Relaxation rate of a birth–death process with inflow

A count n = 0, 1, 2, … rises by one at rate b(n) = 6 (inflow) and falls by one at rate d(n) = 0.25n(n + 6) + 0.5 min(n, 6) (recombination with an excess partner + service). Bound the generator's gap Δ, with no cut-off on n.

Bounds are rounded outwards (lower ones down, upper ones up), and the constant B in Hardy's inequality is rounded up. Percentages come from the printed bounds.

For any observable f, the differences f(n+1) − f(n) decay under a tridiagonal matrix whose row n is −d(n), a(n) = b(n) + d(n+1), −b(n+1). Constants drop out, so its lowest level is Δ. A positive trial vector with successive ratios v(n) gives Chen's Barta-type bound Δ ≥ inf κ(n), κ = a(n) − d(n)/v(n−1) − b(n+1)v(n).
With v = 1, κ = 0.5n + 1.75 for n ≥ 6, and runs 2.25, 2.75, 3.25, 3.75, 4.25, 4.75, …. Its least value is at n = 0, so Δ ≥ 9/4.

From π(n+1)/π(n) = b(n)/d(n+1), the equilibrium π runs 0.091, 0.244, 0.292, 0.213, 0.106, 0.039, 0.011, 0.0026, …, with median 2. Hardy's inequality gives Δ ≥ 1/(4B), where B is the largest product of a tail's probability and the resistance Σ1/(πb) between it and the median. From the unrounded π, the largest on each side are 0.0914 × 2.51 for n ≤ 0 and 0.160 × 1.35 for n ≥ 4. So Δ ≥ 1/(4 × 0.23) ≥ 1.08.

To force κ ≥ x, take p(n) = b(n+1)v(n) from the pivots p(n) = a(n) − x − b(n)d(n)/p(n−1):
n | b | d | a | p at x = 3.2, rounded down | at 3.21, up
0 | 6 | 0 | 8.25 | 5.05 | 5.04
1 | 6 | 2.25 | 11 | 5.126 | 5.112
2 | 6 | 5 | 14.25 | 5.197 | 5.172
3 | 6 | 8.25 | 18 | 5.275 | 5.22
4 | 6 | 12 | 22.25 | 5.4 | 5.247
5 | 6 | 16.25 | 27 | 5.744 | 5.208
6 | 6 | 21 | 31.75 | 6.614 | 4.347
7 | 6 | 25.75 | 37 | – | −1.751
As p(6) ≥ b(7), continue with v = 1. Then κ(7 + j) − 3.2 ≥ 0.5j + 2.05 ≥ 0, so Δ ≥ 3.2. The pivot −1.751 shows that a finite block has a level at or below 3.21, so Δ ≤ 3.21.

The same two tests, with x optimized:
pivots kept | tail v | Δ ≥ | Δ ≤ | width over the best upper bound | seconds
2 | 1 | 2.60 | 5.71 | 97% | 0.02
3 | 1 | 2.88 | 4.43 | 48% | 0.02
5 | 1 | 3.162 | 3.41 | 7.7% | 0.02
6 | 1 | 3.1958 | 3.270 | 2.3% | 0.02
8 | 1 | 3.20500 | 3.2088 | 0.12% | 0.02
9 | 1 | 3.20536 | 3.20599 | 0.020% | 0.02
11 | 1 | 3.20542 | 3.20544 | <0.001% | 0.02

So 3.20542 ≤ Δ ≤ 3.20544, a width of under 0.001% of the upper bound. Hardy reaches 34% of that bound, and v = 1 reaches 70%. The test function n has ⟨b⟩/Var n ≈ 6.00/1.84, about 1.02 times that bound (uncertified).